The band edge of a layered potential

(a) A particle on the line has H = −d²/dx² + V (ħ²/2m = 1). V is periodic, and each period has layers of widths w = (1/2, 1/4, 1/4, 1/2) and heights h = (0, 4, 3, 10). Enclose the bottom E₀ of the spectrum.
(b) As in (a), with h = (0, 4, 8, 10).

Bounds are rounded outwards (lower ones down, upper ones up), the free gap is rounded down, and the rank-one test's sum is rounded up. Percentages come from the rounded numbers as printed.

(a) The bottom belongs to a periodic function, and H ≥ V + W′ − W² for any W. The mean of V is μ = (1 + 3/4 + 5)/(3/2) = 9/2, an upper bound. With W′ = μ − V, W passes the interfaces at 0, 9/4, 19/8, 11/4, 0 plus a constant, so centring it gives E₀ ≥ 9/2 − (11/8)² = 167/64 > 2.609.

On one period −d²/dx² ≥ Δ(1 − |1⟩⟨1|), with Δ ≤ 4π²/(Σw)², the free gap, and |1⟩ the normalized constant. By Cauchy–Schwarz, H ≥ E if E < Δ and Σw/(h + Δ − E) ≤ Σw/Δ. Here 16π²/9 > 17 = Δ, and E = 43/12 passes the rank-one test: 6/161 + 3/209 + 3/197 + 6/281 ≤ 0.088202 ≤ 3/34. So E₀ ≥ 43/12 > 3.583.

For an upper bound let g be periodic with mean zero and g″ = V − μ, so that ∫Vg = −∫g′². At depth t in each layer, the first-order correction is
  g = −1/24 + 79t/48 − 9t²/4: ∫g′² = 1597/4608, ∫g² = 2809/138240
  g = 7/32 − 29t/48 − t²/4: ∫g′² = 1027/9216, ∫g² = 23629/4423680
  g = 5/96 − 35t/48 − 3t²/4: ∫g′² = 1963/9216, ∫g² = 8161/4423680
  g = −17/96 − 53t/48 + 11t²/4: ∫g′² = 1621/4608, ∫g² = 1877/69120
In all ∫g′² = 1571/1536, ∫g² = 40301/737280 and ∫(V − μ)g² = 9673/184320. So 1 + g gives E₀ ≤ 9/2 + (−1571/1536 + 9673/184320)/(3/2 + 40301/737280) < 3.876.

So 3.583 ≤ E₀ ≤ 3.876, a gap of 46% of the depth below V's mean (0.634). Numerically (uncertified) E₀ ≈ 3.8659. On the same scale the lower bounds 2.609 and 3.583 miss it by 198% and 45%, and the upper bounds 4.500 and 3.876 by 100% and 1.6%.

(b) The mean of V is μ = (1 + 2 + 5)/(3/2) = 16/3, an upper bound. With W′ = μ − V, W passes the interfaces at 0, 8/3, 3, 7/3, 0 plus a constant, so centring it gives E₀ ≥ 16/3 − (3/2)² = 37/12 > 3.083.

Here 16π²/9 > 17 = Δ, and E = 17/4 passes the rank-one test: 2/51 + 1/67 + 1/83 + 2/91 ≤ 0.088168 ≤ 3/34. So E₀ ≥ 17/4 = 4.25.

At depth t in each layer, the first-order correction is
  g = 1/36 + 7t/4 − 8t²/3: ∫g′² = 331/864, ∫g² = 563/17280
  g = 17/72 − 11t/12 − 2t²/3: ∫g′² = 511/1728, ∫g² = 17/3840
  g = −5/144 − 5t/4 + 4t²/3: ∫g′² = 379/1728, ∫g² = 1073/138240
  g = −19/72 − 7t/12 + 7t²/3: ∫g′² = 343/864, ∫g² = 239/8640
In all ∫g′² = 373/288, ∫g² = 10013/138240 and ∫(V − μ)g² = −1549/51840. So 1 + g gives E₀ ≤ 16/3 + (−373/288 − 1549/51840)/(3/2 + 10013/138240) < 4.491.

So 4.250 ≤ E₀ ≤ 4.491, a gap of 28% of the depth below V's mean (0.848). Numerically (uncertified) E₀ ≈ 4.4850. On the same scale the lower bounds 3.083 and 4.250 miss it by 165% and 28%, and the upper bounds 5.334 and 4.491 by 100% and 0.71%.